Solvable potentials from below for a well with exponential walls

(a) A particle on the line has H = −d²/dx² + V with V = 2e^(−2x) + 9e^x + e^(2x) (ħ²/2m = 1). E₀ < E₁ < … are its levels. Bound the first levels from below, each by its own solvable potential, and enclose the spacing E₁ − E₀.
(b) As in (a), with V = 2e^(−2x) + 9e^x + 4e^(2x).

Bounds are rounded outwards (lower ones down, upper ones up). Percentages and bounds on E₁ − E₀ come from the rounded numbers as printed.

(a) Put y = e^(−x) > 0, so that y′ = −y and V = 2y² + 9/y + 1/y².

By the min–max principle, V ≥ V₀ + C everywhere puts each level at least C above the matching level of V₀. The best V₀ can differ for each n.

Level n = 0. The Morse potential V₀ = 16y²/9 − 52y/9 has levels eₙ = −(5/3 − n)² for n < 5/3, and a continuum from 0. Since
  y²(V − V₀ − 61/4) = 2y⁴/9 + 52y³/9 − 61y²/4 + 9y + 1 = y(y − 5/4)²(2y/9 + 19/3) + (17/72)(y − 129/68)² + 327/2176 ≥ 0
min–max gives E₀ ≥ −25/9 + 61/4 = 449/36.

Level n = 1. The Morse potential V₀ = 16y²/9 − 76y/9 has levels eₙ = −(8/3 − n)² for n < 8/3, and a continuum from 0. Since
  y²(V − V₀ − 92/5) = 2y⁴/9 + 76y³/9 − 92y²/5 + 9y + 1 = y(y − 9/8)²(2y/9 + 161/18) + (231/160)(y − 45/56)² + 971/14336 ≥ 0
min–max gives E₁ ≥ −25/9 + 92/5 = 703/45.

Level n = 2. The Morse potential V₀ = 16y²/9 − 92y/9 has levels eₙ = −(10/3 − n)² for n < 10/3, and a continuum from 0. Since
  y²(V − V₀ − 181/9) = 2y⁴/9 + 92y³/9 − 181y²/9 + 9y + 1 = (y − 1)²(2y²/9 + 32y/3 + 1) + y/3 ≥ 0
min–max gives E₂ ≥ −16/9 + 181/9 = 55/3.

Upper bounds. The eigenvalues of H on any two-dimensional subspace, its Ritz values, lie above E₀ and E₁ in turn. Take φ = y⁴ e^(−3y) and the orthogonal χ = (y − 4/3)φ. Matrix elements are taken as (g, Hh) = ∫(g′h′ + Vgh). Averaging over the normalized φ², ⟨yⁿ⁺¹⟩/⟨yⁿ⟩ = (n + 8)/6, so ⟨1/y²⟩ = 6/7, ⟨1/y⟩ = 6/7, ⟨y⟩ = 4/3, ⟨y²⟩ = 2, ⟨y³⟩ = 10/3 and ⟨y⁴⟩ = 55/9. Then
  (φ, Hφ) = ⟨11y² − 24y + 16 + 9/y + 1/y²⟩ = 22 − 32 + 16 + 54/7 + 6/7 = 102/7
  (φ, Hχ) = ⟨11y³ − 125y²/3 + 52y − 37/3 − 11/y − 4/(3y²)⟩ = 110/3 − 250/3 + 208/3 − 37/3 − 66/7 − 8/7 = −5/21
  (χ, Hχ) = ⟨11y⁴ − 178y³/3 + 1049y²/9 − 87y + 49/9 + 40/(3y) + 16/(9y²)⟩ = 605/9 − 1780/9 + 2098/9 − 116 + 49/9 + 80/7 + 32/21 = 104/21
  ‖χ‖² = ⟨y² − 8y/3 + 16/9⟩ = 2 − 32/9 + 16/9 = 2/9
The Ritz values solve (E − 102/7)(E − 156/7) = 25/98, so E₀ ≤ 129/7 − √((27/7)² + 25/98) = 129/7 − √2966/14 < 14.6 and E₁ ≤ 129/7 + √((27/7)² + 25/98) = 129/7 + √2966/14 < 22.4.

So 12.4 ≤ E₀ ≤ 14.6 and 15.6 ≤ E₁ ≤ 22.4, which gives 1.0 ≤ E₁ − E₀ ≤ 10.0. Numerically (not certified) the levels are 14.45, 21.87 and 29.79, so the lower bounds 12.4, 15.6 and 18.3 miss by 28%, 85% and 155% of the first spacing.

(b) Put y = e^(−x) > 0, so that y′ = −y and V = 2y² + 9/y + 4/y².

Level n = 0. The Morse potential V₀ = 16y²/9 − 20y/3 has levels eₙ = −(2 − n)² for n < 2, and a continuum from 0. Since
  y²(V − V₀ − 18) = 2y⁴/9 + 20y³/3 − 18y² + 9y + 4 = (y − 7/5)²(2y²/9 + 328y/45 + 148/75) + 269y/1125 + 248/1875 ≥ 0
min–max gives E₀ ≥ −4 + 18 = 14.

Level n = 1. The Morse potential V₀ = 16y²/9 − 76y/9 has levels eₙ = −(8/3 − n)² for n < 8/3, and a continuum from 0. Since
  y²(V − V₀ − 20) = 2y⁴/9 + 76y³/9 − 20y² + 9y + 4 = (y − 5/4)²(2y²/9 + 9y + 155/72) + 23y/72 + 733/1152 ≥ 0
min–max gives E₁ ≥ −25/9 + 20 = 155/9.

Level n = 2. The Morse potential V₀ = 16y²/9 − 100y/9 has levels eₙ = −(11/3 − n)² for n < 11/3, and a continuum from 0. Since
  y²(V − V₀ − 143/6) = 2y⁴/9 + 100y³/9 − 143y²/6 + 9y + 4 = (y − 7/6)²(2y²/9 + 314y/27 + 144/49) + 3y²/49 + 95y/3402 ≥ 0
min–max gives E₂ ≥ −25/9 + 143/6 = 379/18.

Upper bounds. Take φ = y^(9/2) e^(−3y) and the orthogonal χ = (y − 3/2)φ. Averaging over the normalized φ², ⟨yⁿ⁺¹⟩/⟨yⁿ⟩ = (n + 9)/6, so ⟨1/y²⟩ = 9/14, ⟨1/y⟩ = 3/4, ⟨y⟩ = 3/2, ⟨y²⟩ = 5/2, ⟨y³⟩ = 55/12 and ⟨y⁴⟩ = 55/6. Then
  (φ, Hφ) = ⟨11y² − 27y + 81/4 + 9/y + 4/y²⟩ = 55/2 − 81/2 + 81/4 + 27/4 + 18/7 = 116/7
  (φ, Hχ) = ⟨11y³ − 93y²/2 + 261y/4 − 171/8 − 19/(2y) − 6/y²⟩ = 605/12 − 465/4 + 783/8 − 171/8 − 57/8 − 27/7 = −53/168
  (χ, Hχ) = ⟨11y⁴ − 66y³ + 145y² − 126y + 361/16 + 33/(4y) + 9/y²⟩ = 605/6 − 605/2 + 725/2 − 189 + 361/16 + 99/16 + 81/14 = 535/84
  ‖χ‖² = ⟨y² − 3y + 9/4⟩ = 5/2 − 9/2 + 9/4 = 1/4
The Ritz values solve (E − 116/7)(E − 535/21) = 2809/7056, so E₀ ≤ 883/42 − √((187/42)² + 2809/7056) < 16.6 and E₁ ≤ 883/42 + √((187/42)² + 2809/7056) < 25.6.

So 14.0 ≤ E₀ ≤ 16.6 and 17.2 ≤ E₁ ≤ 25.6, which gives 0.6 ≤ E₁ − E₀ ≤ 11.6. Numerically (not certified) the levels are 16.42, 25.04 and 34.33, so the lower bounds 14.0, 17.2 and 21.0 miss by 28%, 91% and 155% of the first spacing.